Handy–Bessis bounds for the potential −0.5/r + 3r + 0.25r² (three dimensions, ℓ = 2)

A particle in three dimensions has H = ½p² + V(r), with V = −0.5/r + 3r + 0.25r² and ħ = m = 1. Its angular momentum is ℓ = 2. Bound the lowest level of this sector, E₀.

Bounds, including derived ones, are rounded outwards (lower ones down, upper ones up). Widths and widening factors come from the printed numbers.

The reduced radial function u obeys −0.5u″ + Uu = Eu, with U = 3r⁻² − 0.5r⁻¹ + 3r + 0.25r², and vanishes at the origin like r³. The lowest state has no node, so μₜ = ∫rᵗ Gu dr, with G = r³, are the moments of a positive measure. For a test function Gh, (H − E)Gh = GR with
  R = −0.5h″ − 3r⁻¹h′ + (0.25r² + 3r − 0.5r⁻¹ − E)h.
At E = E₀, ∫GRu dr = 0. Taking h = rᵗ gives
  0.25μₜ₊₂ + 3μₜ₊₁ − Eμₜ − 0.5μₜ₋₁ − 0.5t(t + 5)μₜ₋₂ = 0
With μ₀ = 1, in terms of E, μ₁ and μ₋₁,
  μ₂ = 4E − 12μ₁ + 2μ₋₁
  μ₃ = 2 − 48E + 144μ₁ + 4Eμ₁ − 12μ₋₁
  μ₄ = 4 + 576E + 16E² − 1726μ₁ − 96Eμ₁ + 144μ₋₁ + 8Eμ₋₁
  μ₅ = −48 − 6896E − 384E² + 20736μ₁ + 1728Eμ₁ + 16E²μ₁ − 1724μ₋₁ − 144Eμ₋₁

Their Hankel matrix must be positive, also when weighted by r⁻¹. For instance,
  μ₂ − μ₁² = 4E − 12μ₁ + 2μ₋₁ − μ₁² ≥ 0
  μ₁μ₃ − μ₂² = −16E² + 2μ₁ + 48Eμ₁ − 16Eμ₋₁ + 4Eμ₁² + 36μ₁μ₋₁ − 4μ₋₁² ≥ 0
Where that fails, some h has R > 0, which the integral above forbids at E₀. At E = 6.9,
  h = r⁴ − 12r³ + 54r² − 108.3r + 82.5
  h′ = 4r³ − 36r² + 108r − 108.3
  h″ = 12r² − 72r + 108
  R = 0.25r⁶ − 29.4r⁴ + 217.225r³ − 688.875r² + 1111.77r − 893.1 + 283.65r⁻¹
R is positive for r > 0, with minimum 0.14 at r ≈ 2.08. As h > 0 too, the local energy E + R/h exceeds E, and E₀ > 6.9 (Barta).
At E = 7.6,
  h = r⁶ − 15r⁵ + 88r⁴ − 245r³ + 288r² + 2.4r − 195
  h′ = 6r⁵ − 75r⁴ + 352r³ − 735r² + 576r + 2.4
  h″ = 30r⁴ − 300r³ + 1056r² − 1470r + 576
  R = 0.25r⁸ − 0.75r⁷ − 30.6r⁶ + 316.25r⁵ − 1357.3r⁴ + 3057.6r³ − 3691.85r² + 2192.76r − 535.2 + 90.3r⁻¹
R is positive for r > 0, with minimum 0.20 at r ≈ 1.70. Here h changes sign at r ≈ 2.57. Kept only where h < 0, so that hR < 0, the test function is a trial state of energy below E, so E₀ < 7.6.
The table has the best bounds found as more moments are used, each with an exactly checked h. Diagonalization guides the search for E. The interval's width is relative to the first excitation energy in this sector, E₁ − E₀ ≈ 2.82.

moments up to | matrix size | E₀ | width | seconds
r² | 2 | none | — | 0.02
r⁴ | 3 | ≥ 5.7 | — | 0.03
r⁶ | 4 | [7.01, 10.6] | 1.3 | 0.05
r⁸ | 5 | [7.04, 7.52] | 0.17 | 0.05
r¹⁰ | 6 | [7.18, 7.251] | 0.025 | 0.06
r¹² | 7 | [7.227, 7.251] | 0.0085 | 0.07
r¹⁴ | 8 | [7.2351, 7.2380] | 0.0010 | 0.09
r¹⁶ | 9 | [7.2353, 7.23609] | 2.8×10⁻⁴ | 0.1
r²⁰ | 11 | [7.2358987, 7.235919] | 7.2×10⁻⁶ | 0.1
r²⁴ | 13 | [7.23590154, 7.23590195] | 1.5×10⁻⁷ | 0.2

With moments up to r¹⁰: leaving out the matrix weighted by r⁻¹ widens the interval to [6.0, 12.3], by a factor of 89. Any positive factor may multiply both the measure and the test function, which changes the recursion. With moments up to r¹⁰, and factors scaled to the diagonalized state's size:

factor | E₀ | width
exp(−r) | [7.2329, 7.250] | 0.0061
exp(−3r) | [7.2351, 7.2380] | 0.0010
exp(−6r) | [7.227, 7.2404] | 0.0048
exp(−0.3r²) | [7.2338, 7.2382] | 0.0016
exp(−r²) | ≤ 7.23638 | —
exp(−2r²) | ≤ 7.37 | —

With the factor exp(−3r),
  R = −0.5h″ + (3 − 3r⁻¹)h′ + (0.25r² + 3r − 4.5 + 8.5r⁻¹ − E)h
  0.25μₜ₊₂ + 3μₜ₊₁ − [4.5 + E]μₜ + 0.5(6t + 17)μₜ₋₁ − 0.5t(t + 5)μₜ₋₂ = 0
At E = 7.22,
  h = r⁶ + 200r⁵ − 1170r⁴ + 1600r³ + 250r² + 980r + 348
  h′ = 6r⁵ + 1000r⁴ − 4680r³ + 4800r² + 500r + 980
  h″ = 30r⁴ + 4000r³ − 14040r² + 9600r + 500
  R = 0.25r⁸ + 53r⁷ + 295.78r⁶ − 5427.5r⁵ + 23241.9r⁴ − 46742r³ + 49157r² − 26016.6r + 5441.44 + 18r⁻¹
R is positive for r > 0, with minimum 3.6 at r ≈ 1.43. Also h > 0, so E₀ > 7.22.
At E = 7.25,
  h = r⁶ − 12r⁵ + 50r⁴ − 80r³ + 44.8r² − 44.5r − 0.36
  h′ = 6r⁵ − 60r⁴ + 200r³ − 240r² + 89.6r − 44.5
  h″ = 30r⁴ − 240r³ + 600r² − 480r + 89.6
  R = 0.25r⁸ − 35.25r⁶ + 297.5r⁵ − 1131.3r⁴ + 2388.275r³ − 2959.99r² + 2131.395r − 821.12 + 130.44r⁻¹
R is positive for r > 0, with minimum 0.038 at r ≈ 1.20. Here h changes sign at r ≈ 3.47, so E₀ < 7.25.

moments up to | E₀ with this factor | width | seconds
r² | ≥ 6.2 | — | 0.01
r⁴ | [6.79, 8.1] | 0.46 | 0.02
r⁶ | [7.16, 7.35] | 0.067 | 0.03
r⁸ | [7.222, 7.245] | 0.0082 | 0.03
r¹⁰ | [7.2351, 7.2380] | 0.0010 | 0.06
r¹² | [7.23557, 7.235952] | 1.4×10⁻⁴ | 0.06
r¹⁴ | [7.2358970, 7.235945] | 1.7×10⁻⁵ | 0.07
r¹⁶ | [7.2358975, 7.2359029] | 1.9×10⁻⁶ | 0.09
r²⁰ | [7.23590186, 7.23590192] | 2.1×10⁻⁸ | 0.1

Perturbation theory about the Coulomb potential −9/r, whose lowest state is r³ exp(−3r), multiplies that state by 1 + h₁ + h₂ + …, with
  h₁ = (102r − 20r² − r³)/36
  h₂ = (1682740r² − 706990r³ + 39105r⁴ + 7308r⁵ + 180r⁶)/466560
Its partial sums, of the terms as rounded, compare with the best bounds on E₀ as follows.

order | energy term | sum | (sum − nearer bound)/(E₁ − E₀)
0 and 1 | 71/9 ≈ 7.8889 | 7.8889 | 0.23
2 | ≈ −1.1635 | 6.7254 | −0.18
3 | ≈ 0.8055 | 7.5309 | 0.10
4 | ≈ −0.3581 | 7.1728 | −0.022
5 | ≈ −0.0249 | 7.1479 | −0.031
6 | ≈ 0.1924 | 7.3403 | 0.037

Let E* be the lowest level for ℓ = 3. With test functions r⁴ exp(−3r) h,
  R = −0.5h″ + (3 − 4r⁻¹)h′ + (0.25r² + 3r − 4.5 + 11.5r⁻¹ − E)h
  0.25μₜ₊₂ + 3μₜ₊₁ − [4.5 + E]μₜ + 0.5(6t + 23)μₜ₋₁ − 0.5t(t + 7)μₜ₋₂ = 0
  μ₂ = 18 + 4E − 12μ₁ − 46μ₋₁
  μ₃ = −274 − 48E + 162μ₁ + 4Eμ₁ + 568μ₋₁
  μ₄ = 3648 + 720E + 16E² − 2230μ₁ − 96Eμ₁ − 7644μ₋₁ − 184Eμ₋₁
At E = 8.8,
  h = r⁴ − 8r³ + 19.4r² − 13.2r + 5.7
  h′ = 4r³ − 24r² + 38.8r − 13.2
  h″ = 12r² − 48r + 38.8
  R = 0.25r⁶ + r⁵ − 32.45r⁴ + 184.8r³ − 482.195r² + 652.16r − 441.81 + 118.35r⁻¹
R is positive for r > 0, with minimum 0.019 at r ≈ 1.83. Also h > 0, so E* > 8.8.
At E = 8.86,
  h = r⁶ − 12r⁵ + 52r⁴ − 95.7r³ + 76.8r² − 56.7r + 6.38
  h′ = 6r⁵ − 60r⁴ + 208r³ − 287.1r² + 153.6r − 56.7
  h″ = 30r⁴ − 240r³ + 624r² − 574.2r + 153.6
  R = 0.25r⁸ − 36.36r⁶ + 321.895r⁵ − 1319.62r⁴ + 3076.777r³ − 4300.403r² + 3556.152r − 1598.5868 + 300.17r⁻¹
R is positive for r > 0, with minimum 0.010 at r ≈ 1.42. Here h changes sign at r ≈ 0.133 and 3.94, so E* < 8.86.
Moments up to r²⁰ put E* in [8.85358461, 8.85358469], and E* − E₀ in [1.61768269, 1.61768283].